Ising model on the bcc lattice, with J₁, J₃, J₅ and J₆

The infinite bcc lattice consists of the integer points (x, y, z) with all three coordinates even or all odd, with metric R² = x² + y² + z². Each site has a spin σ = ±1, and H = Σ J σᵢσⱼ, counting each pair once, with couplings labelled by symmetry class.

class | R² | example | pairs per site
1 | 3 | (0,0,0) to (1,1,1) | 4
3 | 8 | (0,0,0) to (2,2,0) | 6
5 | 12 | (0,0,0) to (2,2,2) | 4
6 | 16 | (0,0,0) to (4,0,0) | 3

Bound the ground-state energy per site, E₀, for (J₁, J₃, J₅, J₆) = (3, 2, 1, −1), (−4, 1, −2, 1), (5, 1, 1, 1) and (−5, 3, 3, 2).

With spatial averages C = ⟨σᵢσⱼ⟩, the energy per site is E = 4J₁C₁ + 6J₃C₃ + 4J₅C₅ + 3J₆C₆. An inequality that holds in every state of a small cluster can be averaged over all the cluster's symmetry images. That makes it a linear constraint on these moments in any configuration, periodic or not. Below, a, b, c, … are the values on a cluster's sites, in order, and brackets give the classes of their pairs. Each step adds a constraint that the last optimum violates, and minimizes E again. The steps were picked from a wider search, with the final certificate known.

For (3, 2, 1, −1), E = 12C₁ + 12C₃ + 4C₅ − 3C₆. Term by term, E ≥ −31 at the moments (C₁, C₃, C₅, C₆) = (−1, −1, −1, 1).
On the triangle a (0,0,0), b (2,2,0), c (1,1,1) [ac, bc in class 1; ab in 3], ⟨(a+b+c)²⟩ = 3 + 4C₁ + 2C₃ ≥ 1, as the sum is odd, so L₁ = 1 + 2C₁ + C₃ ≥ 0. It was −2 at the last optimum; now linear programming gives E ≥ −19 at (0, −1, −1, 1).
On the equilateral triangle a (2,0,0), b (0,2,0), c (0,0,2) [all pairs in class 3], (a+b+c)² ≥ 1 gives L₂ = 1 + 3C₃ ≥ 0. It was −2; now E ≥ −15 at (−1/3, −1/3, −1, 1).
On (0,0,0), (1,1,1), (2,2,2) [ab, bc in 1; ac in 5], (a+b+c)² ≥ 1 gives L₃ = 1 + 2C₁ + C₅ ≥ 0. It was −2/3; now E ≥ −37/3 at (−1/3, −1/3, −1/3, 1).
On the centred tetrahedron a (0,0,0), b (2,2,0), c (1,1,1), d (2,0,2), e (0,2,2) [ac, bc, cd, ce in 1; ab, ad, ae, bd, be, de in 3], ⟨(a+b+c+d+e)²⟩ = 5 + 8C₁ + 12C₃ ≥ 1, so L₄ = 1 + 2C₁ + 3C₃ ≥ 0. It was −2/3; now E ≥ −11 at (0, −1/3, −1, 1).
The certificate is E + 11 = 2L₃ + 4L₄ + 2(1 + C₅) + 3(1 − C₆), in which no term is negative. From above, a search of periodic cells suggests σ = −1 only where z ≡ 0, 1 mod 4 (4-site cell, B11 order). Per cell 8 of 16, 16 of 24, 16 of 16 and 0 of 12 pairs are antiparallel, which matches the optimum, so E₀ = −11.
Relative to the ordering energy (a uniformly random configuration’s energy minus this one’s), 11, the gap went 182%, 73%, 36%, 12%, 0, and dropping one constraint reopens it to 18% (L₃) or 12% (L₄). The simpler choice of σ = −1 only where x − z ≡ 0 mod 4 (2-site cell) has moments (0, −1/3, 1, 1), so the certificate's nonzero terms are L₃ = 2 and 1 + C₅ = 2, and it lies 2·2 + 2·2 = 8 above the lower bound.

For (−4, 1, −2, 1), E = −16C₁ + 6C₃ − 8C₅ + 3C₆. With L₁ to L₄, E ≥ −29 at (1, −1/3, 1, −1).
On the sites of L₁, (a+b−c)² ≥ 1 gives L₅ = 1 − 2C₁ + C₃ ≥ 0. It was −4/3; now E ≥ −21 at (1, 1, 1, −1).
On (−2,0,0), (2,0,0), (0,2,2) [ac, bc in 5; ab in 6], (a+b−c)² ≥ 1 gives L₆ = 1 − 2C₅ + C₆ ≥ 0. It was −2; now E ≥ −15 at (1, 1, 1, 1).
The certificate is E + 15 = 6L₅ + 3L₆ + 4(1 − C₁) + 2(1 − C₅). Take σ = +1 everywhere. Per cell 0 of 4, 0 of 6, 0 of 4 and 0 of 3 pairs are antiparallel, which matches the optimum, so E₀ = −15.
Relative to the ordering energy, 15, the gap went 93%, 40%, 0, and dropping one constraint reopens it to 53% (L₅) or 40% (L₆). For general couplings the multipliers are 6J₃ on L₅, 3J₆ on L₆, −4J₁ − 12J₃ on (1 − C₁) and −4J₅ − 6J₆ on (1 − C₅). Varying J₆ alone, the proof holds for 0 ≤ J₆ ≤ 4/3.

For (5, 1, 1, 1), E = 20C₁ + 6C₃ + 4C₅ + 3C₆. With L₁ to L₆, E ≥ −13 at (−1/2, 0, 0, −1).
On (−2,0,0), (0,0,0), (2,0,0) [ab, bc in a further class 2, with R² = 4; ac in 6], (a−b+c)² ≥ 1 gives 1 + C₆ − 2C₂ ≥ 0. On a (1,1,−1), b (0,0,0), c (2,0,0), d (0,2,0), e (1,1,1) [ab, ac, ad, be, ce, de in 1; ae, bc, bd in 2; cd in 3], ⟨(a+b+c+d+e)²⟩ = 5 + 12C₁ + 2C₃ + 6C₂ ≥ 1, so 2 + 6C₁ + C₃ + 3C₂ ≥ 0. Adding these two with weights 3 and 2 cancels C₂ and leaves L₇ = 7 + 12C₁ + 2C₃ + 3C₆ ≥ 0. It was −2; now E ≥ −23/2 at (−5/16, −1/8, −3/8, −1).
On the sites of L₆, (a+b+c)² ≥ 1 gives L₈ = 1 + 2C₅ + C₆ ≥ 0. It was −3/4; now E ≥ −191/17 at (−7/17, −1/17, −3/17, −11/17).
On (−2,0,0), (0,0,0), (2,0,0) [ab, bc in 2; ac in 6], (a−b+c)² ≥ 1 gives 1 + C₆ − 2C₂ ≥ 0. On a (1,1,−1), b (−2,0,0), c (0,0,0), d (1,−1,1), e (0,2,2) [ac, cd in 1; bc in 2; ad, ce in 3; ab, ae, bd, de in a further class 4, with R² = 11; be in 5], ⟨(a−b+c+d−e)²⟩ = 5 + 4C₁ + 2C₅ − 2C₂ − 8C₄ ≥ 1, so 2 + 2C₁ + C₅ − C₂ − 4C₄ ≥ 0. On a (−2,0,0), b (2,0,0), c (0,2,0), d (−1,1,1), e (1,1,1), f (0,0,2), g (0,2,2) [ad, be, cd, ce, df, dg, ef, eg in 1; cg, de, fg in 2; ac, af, bc, bf, cf in 3; ae, bd in 4; ag, bg in 5; ab in 6], ⟨(a+b+c+d+e+f+g)²⟩ = 7 + 16C₁ + 10C₃ + 4C₅ + 2C₆ + 6C₂ + 4C₄ ≥ 1, so 3 + 8C₁ + 5C₃ + 2C₅ + C₆ + 3C₂ + 2C₄ ≥ 0. Adding these three with weights 5, 2 and 4 cancels C₂ and C₄ and leaves L₉ = 21 + 36C₁ + 20C₃ + 10C₅ + 9C₆ ≥ 0. It was −44/17; now E ≥ −11 at (−1/2, 0, 0, −1/3).
The certificate is E + 11 = (34/11)L₃ + (10/11)L₄ + (8/11)L₇ + (1/11)L₉. Take σ = −1 only where 3x − z ≡ 0, 2 mod 8 (4-site cell). Per cell 12 of 16, 12 of 24, 8 of 16 and 8 of 12 pairs are antiparallel, which matches the optimum, so E₀ = −11.
Relative to the ordering energy, 11, the gap went 18%, 4.5%, 2.1%, 0, and dropping one constraint reopens it to 36% (L₃), 7.3% (L₇) or 2.1% (L₉). Dropping just L₄ costs nothing. For general couplings the multipliers are (15J₁ − 15J₃ + 14J₅ − 40J₆)/11 on L₃, (7J₁ + 15J₃ − 14J₅ − 26J₆)/11 on L₄, (9J₁ − 9J₃ − 18J₅ − 2J₆)/22 on L₇ and (3J₃ + 6J₅ + 8J₆ − 3J₁)/22 on L₉. Varying J₆ alone, the proof holds for 3/4 ≤ J₆ ≤ 18/13.

For (−5, 3, 3, 2), E = −20C₁ + 18C₃ + 12C₅ + 6C₆. With L₁ to L₉, E ≥ −56/3 at (1/3, −1/3, −1, 1).
On the sites of L₄, ⟨(a+b−c+d+e)²⟩ = 5 − 8C₁ + 12C₃ ≥ 1, so L₁₀ = 1 − 2C₁ + 3C₃ ≥ 0. It was −2/3; now E ≥ −16 at (1/2, 0, −1, 1).
On a (0,0,−2), b (−2,−2,0), c (2,−2,0), d (0,0,0), e (−2,2,0), f (2,2,0), g (−1,−1,1), k (1,1,1), l (0,0,2), add these lines, whose means follow the arrows:
  −4(bg + dg + dk + fk + gl + kl) → −24C₁
  4gk + bd + df − (cd + de) → 4C₃
  5(bl + fl) + 4(ab + af) + 3(ac + ae) + 2(cl + el) → 28C₅
  4al + 2(bc + be + cf + ef) → 12C₆
  2dl − 2ad → 0, in class 2
Over 2⁹ states the least sum is −20, so L₁₁ = 5 − 6C₁ + C₃ + 7C₅ + 3C₆ ≥ 0. It was −2; now E ≥ −29/2 at (5/16, −1/8, 0, −1).
On a (1,1,−1), b (0,0,0), c (2,0,0), d (0,2,0), e (2,2,0), f (1,−1,1), g (−1,1,1), k (1,1,1), l (3,1,1), m (1,3,1), o (0,0,2), p (2,0,2), r (0,2,2), s (2,2,2), t (1,1,3), add:
  −3(bk + ck + dk + ek + ko + kp + kr + ks) → −24C₁
  2(af + ag + al + am + fg + fl + ft + gm + gt + lm + lt + mt) + be + bp + br + cd + co + cs + do + ds + ep + er + os + pr → 36C₃
  bs + cr + dp + eo → 4C₅
  2(at + fm + gl) → 6C₆
  bc + bd + bo + ce + cp + de + dr + es + op + or + ps + rs − 2(ak + fk + gk + kl + km + kt) → 0, in class 2
Over 2¹⁵ states the least sum is −14, so L₁₂ = 7 − 12C₁ + 18C₃ + 2C₅ + 3C₆ ≥ 0. It was −2; now E ≥ −55/4 at (7/32, −3/16, −1/2, 0).
On a (0,0,−2), b (2,0,−2), c (1,−1,−1), d (0,−2,0), e (2,−2,0), f (0,2,0), g (2,2,0), k (−1,1,1), l (1,1,1), m (3,1,1), o (0,0,2), p (2,0,2), add:
  fk + gm + ko + mp − 2(ac + bc + cd + ce + fl + gl + lo + lp) → −12C₁
  fo + gp − 2cl → 0, in class 3
  4(fp + go) + 3(ae + ag + bd + bf + dp + eo) + 2(ck + cm) → 30C₅
  3(ao + bp + df + eg) + km → 13C₆
  fg + op − (kl + lm) → 0, in class 2
  fm + gk + kp + mo − (al + bl + dl + el) → 0, in class 4
Over 2¹² states the least sum is −17, so L₁₃ = 17 − 12C₁ + 30C₅ + 13C₆ ≥ 0. It was −5/8; now E ≥ −1660/121 at (67/242, −18/121, −53/121, −5/121).
The certificate is E + 1660/121 = (382/121)L₁₀ + (168/121)L₁₁ + (48/121)L₁₂ + (6/121)L₁₃. Take σ = −1 only at (0,−2,0), (−2,0,0), (0,0,0), (−2,2,0), (−1,1,1), (3,3,1), (−2,0,2), (0,0,2), (0,2,2), (2,2,2), (−1,1,3), (1,1,3), (3,1,3), (−1,3,3), (1,3,3), (3,3,3), with periods (4,4,0), (4,0,4), (0,4,4) (32-site cell). Per cell 48 of 128, 104 of 192, 80 of 128 and 72 of 96 pairs are antiparallel, and the moments are (1/4, −1/12, −1/4, −1/2), so −1660/121 ≤ E₀ ≤ −25/2. The gap, (382/121)·(1/4) + (168/121)·(1/6) + (48/121)·(1/2) = 295/242, comes from L₁₀ = 1/4, L₁₁ = 1/6 and L₁₂ = 1/2. The search did not close it.
Relative to the ordering energy, 25/2, the gap went 49%, 28%, 16%, 10%, 9.8%, and dropping one constraint widens it to 19% (L₁₀), 16% (L₁₁), 16% (L₁₂) or 10% (L₁₃). The simpler choice of σ = −1 only where x − z ≡ 0, 2 mod 8 (4-site cell) has moments (1/2, 0, 0, −1/3), so the certificate's nonzero terms are L₁₁ = 1 and L₁₃ = 20/3, and it lies (168/121)·1 + (6/121)·(20/3) = 208/121 above the lower bound.

The searches whose results were kept took 2 s.